Searching for the best lower bound from a fixed number of operators: 4 electrons in 5 orbitals of the molecule [CH]#[Ga]

The molecule CHGa (SMILES [CH]#[Ga]). It lies in the xy plane. Bond lengths in Å: C–Ga 1.89; C–H 1.12. We keep 4 electrons in 5 atom-centred combinations of RHF/def2-SVP orbitals, and freeze the other 34. They are 1 = sp(C→H), 2 = s(H), 3 = pz(C), 4 = pz(Ga), 5 = p(Ga).

Let a_p and b_p remove an up and a down electron from orbital p, and E_pq = a_p†a_q + b_p†b_q. Then H = Σ h_pq E_pq + ½ Σ (pq|rs) (E_pq E_rs − δ_qr E_ps) is defined by these rounded integrals, with h_pq = h_qp and (pq|rs) = (qp|rs) = (rs|pq). Any others are set to zero. That can drop small repulsion integrals, apart from their mean field, which we add to h. With that and the rounding, this H is only a model of the active space. Energies are in millihartree.
h11 = −1927, h22 = −1548, h33 = −1663, h44 = −822, h55 = −820, h12 = −410, h15 = 61, h25 = 36, h34 = −74
(11|11) = 801, (11|22) = 494, (11|33) = 581, (11|44) = 224, (11|55) = 222, (22|22) = 801, (22|33) = 367, (22|44) = 189, (22|55) = 198, (33|33) = 564, (33|44) = 233, (33|55) = 221, (44|44) = 319, (44|55) = 284, (55|55) = 323
(12|12) = 16, (13|13) = 59, (23|23) = 5, (34|34) = 5, (45|45) = 19
(11|12) = 7, (11|15) = 4, (11|34) = −12, (22|12) = 27, (22|34) = 2, (33|12) = −8, (33|15) = −2, (33|34) = −6, (44|25) = 3, (55|25) = 3, (55|34) = −2
(12|34) = 2, (13|14) = −4, (13|23) = 4, (13|35) = −3, (13|45) = −3, (15|34) = −2

E₀ is the lowest energy of this finite-basis H for 4 electrons with total spin 0. ⟨H⟩ is linear in the moments γ_pq = ⟨E_pq⟩ and Γ(pq|rs) = ⟨E_pq E_rs⟩ − δ_qr γ_ps, the spin-free one- and two-electron reduced density matrices (RDMs). As H is real, we can take the state to be real, with γ_pq = γ_qp and Γ(pq|rs) = Γ(rs|pq) = Γ(qp|sr). Minimizing ⟨H⟩ over all values of the moments that meet a chosen set of necessary conditions is a semidefinite program, and gives a lower bound (the variational 2-RDM method, or bootstrap).

Our operators are the excitations E_pq, the triplet excitations M_pq = √6 b_p†a_q, the singlet pairs S_pq = b_q a_p + b_p a_q, the triplet pairs T_pq = √6 a_q a_p, the hole pairs S† and T†, and c_p = √2 a_p and c†. The square roots only clear fractions. Averaging a state over all directions of its spin leaves γ and Γ unchanged, so we always do so, for trial states too. Then γ and Γ determine the averages of our operators' products. Normal ordering gives
⟨M_pq†M_rs⟩ = 3δ_pr γ_qs − Γ(qp|rs) − 2Γ(qs|rp)
⟨T_pq†T_rs⟩ = Γ(pr|qs) − Γ(ps|qr)

The N-representability conditions that we impose are:
- Sum rules, two for the number of electrons and one for the total spin: Σ γ_pp = 4, Σ_r Γ(pq|rr) = 3γ_pq and Σ_r Γ(pr|rq) = 0.
- Box bounds: 0 ≤ γ_pp ≤ 2, 0 ≤ Γ(pp|qq) ≤ 4, and any other γ is within ±1 and Γ within ±2.
- ⟨A†A⟩ ≥ 0 for each single operator A above.
- The square O†O has ⟨O†O⟩ ≥ 0 for every real combination O of the operators in a chosen basis, so that their moment matrix ⟨A†B⟩ is positive semidefinite. It has a block for each type of operator, and the constant 1 counts as type E. Complete blocks give the P (S, T), Q (S†, T†) and G (E, M) conditions.

This H is small enough to diagonalize, so we do that first. To make a trial state, we take the main kets of the exact lowest state, and optimize and round their amplitudes. This trial state, which we don't normalize, gives an upper bound. In its kets, pq creates the singlet pair a_p†b_q† + a_q†b_p†, and pp creates a_p†b_p†.
ψ = 200|12 33⟩ + 179|11 33⟩ + 155|22 33⟩ + 145|12 34⟩ + 142|11 34⟩ + 95|22 34⟩ + 45|11 44⟩ − 40|15 33⟩ − 39|25 33⟩ + 38|12 44⟩ − 21|15 34⟩ + 21|22 44⟩ − 18|25 34⟩ + 9|13 24⟩ − 6|11 22⟩ − 5|15 44⟩ + 5|33 55⟩ − 3|25 44⟩
Its energy is U ≈ −4722.604, and its correlation energy, counted from the determinant of its most occupied natural orbitals, is 31. The orbitals hold 1.10, 0.87, 1.47, 0.53 and 0.03 electrons. By the gap we mean U minus the lower bound, and by a gain or loss a rise or fall of the lower bound. We also solve with complete blocks beforehand, and use that bound and E₀ to judge our progress and decide when to stop.

We start with the operators that act only within orbitals {1, 2}, {3, 4} or {5}:
Complete blocks: c, c†
Block E: 1, E11, E12, E21, E22, E33, E34, E43, E44, E55
Block M: M11, M12, M21, M22, M33, M34, M43, M44, M55
Block S: S11, S12, S22, S33, S34, S44, S55
Block S†: S11†, S12†, S22†, S33†, S34†, S44†, S55†
Block T: T12, T34
Block T†: T12†, T34†
The bound is then −4857.5.

We may add 9 operators, and want the smallest gap. We first choose them greedily. At each step we look for single operators or small groups that would rule out the current minimizer, and shortlist them, mainly by cheap estimates that use ψ. We try each candidate by solving again, and keep the one that raises the bound most per operator. Those that we show or work through are picked afterwards: the winner, and a sample that favours large gains and violations. Choices are made before rounding, and ties or very near ties are broken arbitrarily. Gains, losses and computed bounds follow from the rounded gaps, so a very small gain or loss shows as zero. Moments, matrix entries, weights and other diagnostics are each rounded from unrounded values, so they can disagree in the last digits, or show as zero when small. Numbers are computed in floating point unless they are called proved. Proved bounds are rounded outwards, and the windows between them come from the printed numbers, as do percentages. By the minimizer we mean the optimal moments, taken near their analytic centre if they aren't unique.

In tables, O combines the new operators, and perhaps some already in the basis, so that its square has a negative average at the minimizer.

Steps 1 to 6, showing only what we keep:
step | gap | add | O | ⟨O†O⟩ | in ψ | gain
1 | 134.9 | M15 | M15 + M34 | −12 | 0.2 | 48.3
2 | 86.6 | E25 | E25 + E55 | −3.9 | 0.08 | 23.4
3 | 63.2 | E15 | E15 + 0.8 E44 − 0.6 E43 | −5.4 | 0.21 | 19.9
4 | 43.3 | S15† | S33† − 0.9 S15† | −6.3 | 0.81 | 15.8
5 | 27.51 | T15† | T34† − 0.8 T15† | −4.6 | 1.7 | 14.86
6 | 12.65 | E52 | E55 + 0.5 E44 − 0.3 E43 + 0.3 E52 | −0.048 | 0.045 | 4.21

The dual solution is a certificate: it writes ⟨H⟩ as the bound plus nonnegative terms, such as weighted squares. A term's slack is its value in ψ, so the slacks add up to the gap and show where the bound, or ψ, falls short. In a tight certificate, an operator's square can therefore have a large weight only if the operator nearly annihilates ψ. A certificate's split into squares isn't unique, so squares that we quote in different places can come from different splits. If a square averages to −v at the minimizer, forcing it up to zero should raise the bound by about kv²/2, where k is its stiffness. A new operator often gains more than that, since it allows other squares too. One extra solve gives the stiffness of every square: 1/k = gᵀ(∇²Φ)⁻¹g, where g is the gradient of that average with respect to the independent moments, and Φ = −μ Σ log det is the interior-point solver's barrier, summed over the blocks and scalar inequalities, at the central path's point with μ = gap/200.

Step 7. The gap is 8.44. We try 22 candidates, and show 8.
Slack in each block or other part of the certificate, leaving out any that rounds to zero: box bounds 0.2, single operators 0.9, E 3.0, M 2.1, S 0.8, S† 1.0, T 0.2, T† 0.2.
Terms with most slack, taking at most one from each block: the square of E11 + 0.59 E22 + 0.37 E33 − 2.07 + … with weight 289 has 1.7; the square of M12 − 0.82 M11 − 0.66 M21 + 0.48 M22 + … with weight 44 has 1.4; the square of S22† + 0.74 S12† − 0.31 S11† + 0.31 S15† + … with weight 28 has 0.9.
The off-diagonal moments that lower the minimizer's energy most, relative to ψ, are γ15 = −0.218 (−0.184 in ψ; coefficient 122 in ⟨H⟩, counting every term with this moment), Γ(13|31) = −0.86 (−0.82 in ψ; coefficient 59 in ⟨H⟩), Γ(13|13) = −0.04 (−0.01 in ψ; coefficient 59 in ⟨H⟩) and γ25 = −0.181 (−0.165 in ψ; coefficient 72 in ⟨H⟩).
add | lowest eigenvector of the enlarged matrix | eigenvalue −v | eigenvector's square in ψ | k | kv²/2 | gain
E13, E14, E45 | 0.7 E45 + 0.6 E14 − 0.4 E13 | −0.19 | 0.027 | 11 | 0.20 | 0.18
M25 | 0.7 M25 − 0.5 M34 − 0.3 M43 + 0.3 M44 + … | −0.20 | 0.014 | 0.0062 | <0.01 | 0.26
M35, M41, M42 | 0.8 M35 − 0.4 M41 + 0.4 M42 | −0.13 | 0.020 | 0.056 | <0.01 | 0.80
M51 | 0.5 M34 + 0.4 M11 − 0.4 M33 − 0.2 M51 + … | −0.11 | 0.037 | 90 | 0.54 | 1.18
M52 | 0.5 M15 − 0.4 M44 + 0.4 M11 − 0.2 M52 + … | −0.057 | 0.019 | 0.30 | <0.01 | 1.01
S15 | 0.7 S15 + 0.6 S44 − 0.4 S34 + 0.2 S33 + … | −0.43 | 0.003 | 3.0 | 0.28 | 0.58
S13†, S23† | 0.9 S13† + 0.5 S23† | −0.028 | 0.016 | 1400 | 0.55 | 0.63
T25 | 0.9 T12 − 0.5 T25 | −0.011 | 0.0019 | 4900 | 0.30 | 0.47
We keep M51, which moves an electron from sp(C→H) to p(Ga) and flips its spin. The new certificate has M51 in the square of M11 − 0.44 M12 + 0.35 M21 − 0.24 M33 − 0.11 M51 + …, with weight 63, and its cross terms with M51 supply −3.5 of the coefficient −4 of Γ(15|33) in ⟨H⟩.

Step 8. The gap is 7.26. We try 16 candidates, and show 9.
(a) The minimizer has Γ(34|55) = 0.049 (0.024 in ψ; coefficient −4 in ⟨H⟩), Γ(44|55) = 0 (0.011 in ψ), Γ(35|54) = −0.022 (−0.012 in ψ; coefficient 0 in ⟨H⟩), Γ(33|55) = 0.09, Γ(35|53) = −0.04 and Γ(45|54) = 0. For O = T45 − 0.4 T35,
⟨O†O⟩ = [Γ(44|55) − Γ(45|54)] + 0.16[Γ(33|55) − Γ(35|53)] − 0.8[Γ(34|55) − Γ(35|54)] = 0.000 + 0.021 − 0.057 = −0.036, against 0.0013 in ψ.
Adding T35 and T45 would give the enlarged matrix the lowest eigenvalue −0.032, whose eigenvector's square has stiffness 2500, which suggests a gain of 1.3. They gain 1.40, though neither helps alone.
(b) The minimizer has Γ(33|55) = 0.088 (0.054 in ψ) and Γ(34|55) = 0.049 (0.024 in ψ; coefficient −4 in ⟨H⟩). For A = M35 and B = M45,
⟨A†A⟩ = 3γ55 − 2Γ(33|55) − Γ(35|53) = 0
⟨A†B⟩ = −2Γ(34|55) − Γ(35|54) = −0.075, ⟨B†B⟩ = 3γ55 − 2Γ(44|55) − Γ(45|54) = 0.14
So O = A + 0.4B has ⟨O†O⟩ = −0.038, against 0.0013 in ψ.
Adding M35 and M45 would give eigenvalue −0.034 and stiffness 1100, so we expect 0.64. They gain 0.92, though neither helps alone.
(c) The minimizer has Γ(15|22) = −0.113 (−0.090 in ψ; coefficient 0 in ⟨H⟩). For A = T12 and B = T25,
⟨A†A⟩ = Γ(11|22) − Γ(12|21) = 0
⟨A†B⟩ = Γ(12|25) − Γ(15|22) = 0.0059, ⟨B†B⟩ = Γ(22|55) − Γ(25|52) = 0.004
So O = A − 0.7B has ⟨O†O⟩ = −0.0063, against 0.0024 in ψ.
Adding T25 would give eigenvalue −0.0043 and stiffness 9400, so we expect 0.09. It gains 0.14.
Gains from other candidates: E51 → 0.43; M25 → 0.02; M52 → 0.12; S15 → 0.42; S25 → 0.03; S13† and S23† → 0.43.
We keep T35 and T45. The operator T35 − 1.7 T45 takes an electron from the antibonding combination of pz(C) and pz(Ga), φ3 − 1.7φ4 (where φ_p is orbital p), which holds only 0.05 electrons. So its square averages to only 0.0091 in ψ, against 0.081 for T35 alone. The new certificate has T35 in the square of T45 − 0.36 T35, with weight 61.

With 9 operators added, the bound is −4728.46 and the gap is 5.86.

Later choices can make earlier ones redundant, so we next try swaps. We take out each of the added operators in turn, try up to 20 likely others in its place, and list the best of them. For up to seven rounds we make the best swap, unless it gains very little. After the first round, a table may show only the best swap and a random sample of the others.

Swap 1. The gap is 5.86.
Terms with most slack: the square of M11 − 0.8 M12 + 0.38 M21 + 0.12 M44 + … with weight 88 has 1.0; the square of S22† + 0.82 S12† + 0.27 S15† − 0.2 S11† + … with weight 52 has 0.9; the square of E11 − 0.4 E12 + 0.37 E21 − 1.22 + … with weight 341 has 0.8.
Off the diagonal, the energy is lowered most by Γ(13|31) = −0.86 (−0.82 in ψ; coefficient 59 in ⟨H⟩), γ15 = −0.203 (−0.184 in ψ; coefficient 122 in ⟨H⟩), Γ(13|13) = −0.038 (−0.006 in ψ; coefficient 59 in ⟨H⟩) and γ25 = −0.179 (−0.165 in ψ; coefficient 72 in ⟨H⟩).
take out | gap without it | put in | gap then
E15 | 20.02 | E51 | 6.25
E25 | 8.88 | E51 | 6.92
E52 | 7.92 | E51 | 6.43
M15 | 7.87 | S15 | 6.68
M51 | 7.31 | M52 | 6.38
S15† | 30.0 | S15 | 6.39
T35 | 7.26 | T14 | 6.43
T45 | 7.26 | E51 | 6.83
T15† | 17.71 | T15 | 5.75
Without T15†, the minimizer has Γ(13|54) = 2 (0.00 in ψ; coefficient −6 in ⟨H⟩), Γ(14|53) = −2 (0.00 in ψ; coefficient 0 in ⟨H⟩), Γ(11|55) = 0.02, Γ(15|51) = 0.02, Γ(33|44) = 0.49 and Γ(34|43) = 0.49. For O = T15 − T34,
⟨O†O⟩ = [Γ(11|55) − Γ(15|51)] + [Γ(33|44) − Γ(34|43)] − 2[Γ(13|54) − Γ(14|53)] = 0.00 + 0.00 − 8.00 = −8.00, against less than 0.01 in ψ.
We swap T15† for T15.

Swap 2. The gap is 5.75.
Slack by part: single operators 0.4, E 1.5, M 1.9, S 0.6, S† 1.0, T 0.4.
take out | gap without it | put in | gap then
E15 | 19.76 | E51 | 5.88
E25 | 8.18 | E51 | 6.14
E52 | 8.31 | E51 | 6.29
M15 | 7.48 | S15 | 6.45
M51 | 7.46 | M52 | 6.24
S15† | 30.0 | S15 | 6.18
T15 | 17.71 | T15† | 5.86
T35 | 7.14 | T14 | 6.26
T45 | 7.14 | S15 | 6.60
These swaps would gain very little, if anything, so we stop.

A greedy search favours the blocks that it has already opened. So for each block that lacks more than 5 operators at the start, we also try filling it first, and using the others only once it stops gaining. In both stages we undo any last steps that gain little per operator. These are the operators picked, with the gap after each:
Block E first: E15 → 91.5; E25 → 66.0; E51 → 56.2; E13, E31, E35 and E45 → 11.38; E52 → 8.60; E32 → 8.47.
Block M first: M15 → 86.6; M51 → 73.7; M52 → 61.3; M13 and M35 → 49.8; M32 → 38.9; M41 → 30.8; M14 → 25.09; M45 → 18.92.
Block S first: S15 → 108.4; S25 → 94.7; S14, S35 and S45 → 62.0; S13 → 59.9; S24 → 58.8; E15 → 41.5; E52 → 21.58.
Block S† first: S15† → 112.4; S13†, S14† and S35† → 79.3; S25† → 73.6; S23† → 71.4; S45† → 64.2; S24† → 54.9; E15 → 37.9.
Block T first: we find no operator or small group in it that is worth adding.
Block T† first: T13†, T35† and T45† → 133.7; T14† → 133.7; T25† → 130.2; T24† → 130.2; T23† → 130.1; T15† → 126.0; E15 → 67.1.
We also try a beam search, with a tighter shortlist. It extends each basis by only its most promising candidates, and keeps the best four such bases of each size, counting those with equal gaps as one. It picks these, with the gap after each: M51 → 89.7; E25 → 64.9; E51 → 39.2; S15 → 25.16; T15 → 12.58; E15 → 8.41; M15 → 6.47; T35 and T45 → 5.36.

We can also work downwards, by completing blocks and then repeatedly dropping the new operators that the certificate needs least, until few enough are left:
blocks completed | new operators | gap with them all | left after pruning | gap
E | 16 | 4.63 | E13, E14, E15, E23, E24, E25, E31, E51, E53 | 37.4
all | 64 | 1.437 | E13, E14, E31, E32, E35, E52, E53, M51, S15† | 26.81
We also try completing block M, but even that doesn't beat the greedy choice, so we don't prune it.

The best choice that we kept is E15, E25, E51, M15, M51, S15, T15, T35 and T45, with a gap of 5.36 against the greedy 5.86. It has 6 operators in common with the greedy choice.

Completing every block, which gives all of P, Q and G, would leave a gap of 1.437. Adding the T1 and T2 conditions as well, ⟨O†O + OO†⟩ ≥ 0 for every cubic O, would leave 0.165.

The sum-of-squares certificate for the conditions that we chose, rounded to rational numbers and verified in exact arithmetic, proves E₀ ≥ −4727.97. These are some of its main squares:
weight | operator | slack
513 | E11 + 0.3 E22 − 0.27 E12 − 1.52 + … | 0.8
180 | E22 + 0.47 E12 − 0.38 E21 − 0.85 + … | 0.2
92 | M11 − 0.67 M12 + 0.46 M21 − 0.27 M33 + … | 1.2
46 | S12 + 0.81 S15 − 0.67 S11 − 0.29 S22 + … | 0.3
16 | M12 + 0.51 M15 + 0.47 M44 + 0.35 M22 + … | 0.4
12 | M22 − 0.94 M21 + 0.9 M44 + 0.69 M33 + … | 0.1
The sum E11 + E22 counts the electrons in sp(C→H) and s(H) together, and that number fluctuates much less than its parts: its variance is 0.032 in ψ, against 0.41 for E22 alone.
The operator E22 − 0.9 E21 takes an electron from the antibonding combination of s(H) and sp(C→H), φ2 − 0.9φ1, which holds only 0.019 electrons. So its square averages to only 0.053 in ψ, against 1.2 for E22 alone.
The operator M11 − 1.1 M12 takes an electron from the antibonding combination of sp(C→H) and s(H), φ1 − 1.1φ2, which holds only 0.019 electrons. So its square averages to only 0.082 in ψ, against 1.7 for M11 alone.

With the trial state, we have proved −4727.97 ≤ E₀ ≤ −4722.60, a window of 5.37, or 17% of ψ's correlation energy. Our earlier diagonalization gave E₀ ≈ −4722.76, so the lower bound is off by 5.21 and the upper by 0.16.